The order of the levels of a Woods–Saxon model of the protons in ¹⁴⁶Gd

In the continuum in three dimensions, H = −21∇² + V(r), in MeV and fm, with V(r) = −55/(1 + e^(1.5(r − 6.7))). The spin–orbit term −0.7(ℓ·s)V′/r is added, and so is the field of a uniformly charged ball of radius 6.7, which is 91/r outside it. The parameters are round model values. A level's label starts with its number of radial nodes plus one. In what order do the bound levels come, as 64 spin-½ particles fill them, and how short a proof does each step have?

Bounds are rounded outwards (lower ones down, upper ones up), and each staircase's heights away from the curve that it bounds, sometimes with an extra margin. Gaps between levels come from the printed numbers.

At a fixed energy ε, the reduced radial function obeys w″ = Qw, with Q = ℓ(ℓ + 1)/r² + (U − ε)/21 and U the whole potential. By Sturm's theorem its zeros count the sector's levels below ε, and raising Q can only remove zeros. So a staircase above Q can prove that one level is below ε, and a staircase below Q that the next is above. The table lists consecutive levels from a validated integration, leaving out the deepest, with the running number of states. It then gives the gap to the next level, between the middles of their intervals and relative to the lower one's binding energy, a separating ε, and the fewest steps found for the two staircases, with at most 60 each and round radii.

level | E between | states | gap | ε | steps
1f7/2 | −15.81 and −15.80 | 28 | 20% | −14 | 15 + 16
1f5/2 | −12.71 and −12.70 | 34 | 12% | −12 | 39 + 56
2p3/2 | −11.22 and −11.21 | 38 | 11% | – | none found
2p1/2 | −9.988 and −9.987 | 40 | 6.8% | – | none found
1g9/2 | −9.310 and −9.309 | 50 | 52% | −7 | 13 + 9
1g7/2 | −4.505 and −4.504 | 58 | 13% | – | none found
2d5/2 | −3.907 and −3.906 | 64 | 41% | – | none found
1h11/2 | −2.320 and −2.319 | 76 | 33% | – | none found
3s1/2 | −1.56280 and −1.56279 | 78 | 0.094% | – | none found
2d3/2 | −1.56133 and −1.56132 | 82 | – | – | –
In this model the 64 particles close the 2d5/2 shell, at least 1.58 below 1h11/2.

Two of these pairs of staircases are written out below. On a step of height ±k², let a be k times its length. Then y = w′/w becomes k(y + k tanh a)/(k + y tanh a) for +k², and k(y − k tan a)/(k + y tan a) for −k². w starts at zero, and the last step adds a zero if it's entered with y < −k. A wall is an infinitely high step, which starts w at zero or ends the count. Each row gives the radius where a step ends, its height (proved in interval arithmetic), a, the new y and the zeros so far. The proof itself uses unrounded a and y.

For 1f7/2 < −14, ℓ = 3 and ℓ·s = 3/2, and a staircase above Q must give at least one zero:
r | height | a | y | zeros
1.75 | wall | – | ∞ | 0
2.5 | 2.915 | 1.281 | 1.993 | 0
3 | 0.895 | 0.4730 | 1.250 | 0
3.4 | 0.292 | 0.2161 | 0.9146 | 0
3.8 | −0.017 | 0.05215 | 0.6645 | 0
4.1 | −0.235 | 0.1454 | 0.4942 | 0
4.4 | −0.357 | 0.1792 | 0.3357 | 0
4.8 | −0.449 | 0.2680 | 0.1333 | 0
5.5 | −0.523 | 0.5062 | −0.2428 | 0
5.8 | −0.444 | 0.1999 | −0.4080 | 0
6.1 | −0.309 | 0.1668 | −0.5722 | 0
6.4 | −0.117 | 0.1026 | −0.7339 | 0
6.8 | 0.202 | 0.1798 | −0.9216 | 0
7.3 | 0.613 | 0.3915 | −1.122 | 0
∞ | 1.212 | – | k ≈ 1.101 | 1

For 1f5/2 > −14, ℓ = 3 and ℓ·s = −2, and a staircase below Q must give no zeros:
r | height | a | y | zeros
2.05 | 1.847 | 2.786 | 1.369 | 0
2.55 | 0.825 | 0.4541 | 1.070 | 0
2.9 | 0.399 | 0.2211 | 0.8822 | 0
3.2 | 0.138 | 0.1114 | 0.7308 | 0
3.5 | −0.057 | 0.07162 | 0.5852 | 0
3.8 | −0.204 | 0.1355 | 0.4450 | 0
4 | −0.28 | 0.1058 | 0.3569 | 0
4.3 | −0.364 | 0.1810 | 0.2224 | 0
5.3 | −0.426 | 0.6527 | −0.2194 | 0
5.6 | −0.371 | 0.1827 | −0.3556 | 0
5.8 | −0.271 | 0.1041 | −0.4415 | 0
6 | −0.174 | 0.08343 | −0.5227 | 0
6.3 | −0.054 | 0.06971 | −0.6393 | 0
6.6 | 0.161 | 0.1204 | −0.7307 | 0
7 | 0.398 | 0.2523 | −0.8053 | 0
∞ | 0.666 | – | k ≈ 0.8161 | 0

For 1g9/2 < −7, ℓ = 4 and ℓ·s = 2, and a staircase above Q must give at least one zero:
r | height | a | y | zeros
2.2 | wall | – | ∞ | 0
3 | 2.782 | 1.334 | 1.916 | 0
3.5 | 0.845 | 0.4596 | 1.219 | 0
3.9 | 0.238 | 0.1951 | 0.8863 | 0
4.3 | −0.092 | 0.1213 | 0.6262 | 0
4.6 | −0.33 | 0.1723 | 0.4423 | 0
5 | −0.462 | 0.2719 | 0.2140 | 0
5.8 | −0.579 | 0.6087 | −0.2645 | 0
6.2 | −0.425 | 0.2608 | −0.4917 | 0
6.5 | −0.238 | 0.1464 | −0.6620 | 0
6.9 | 0.073 | 0.1081 | −0.8597 | 0
7.5 | 0.53 | 0.4368 | −1.089 | 0
∞ | 0.968 | – | k ≈ 0.9839 | 1

For 1g7/2 > −7, ℓ = 4 and ℓ·s = −5/2, and a staircase below Q must give no zeros:
r | height | a | y | zeros
2.95 | 0.937 | 2.856 | 0.9744 | 0
3.6 | 0.176 | 0.2727 | 0.6712 | 0
4.2 | −0.212 | 0.2763 | 0.3825 | 0
5.8 | −0.415 | 1.031 | −0.3476 | 0
6.2 | −0.231 | 0.1922 | −0.5135 | 0
6.7 | 0.009 | 0.04743 | −0.6846 | 0
7.5 | 0.372 | 0.4879 | −0.8306 | 0
12 | 0.823 | 4.082 | 0.8956 | 0
∞ | 0.333 | – | k ≈ 0.5771 | 0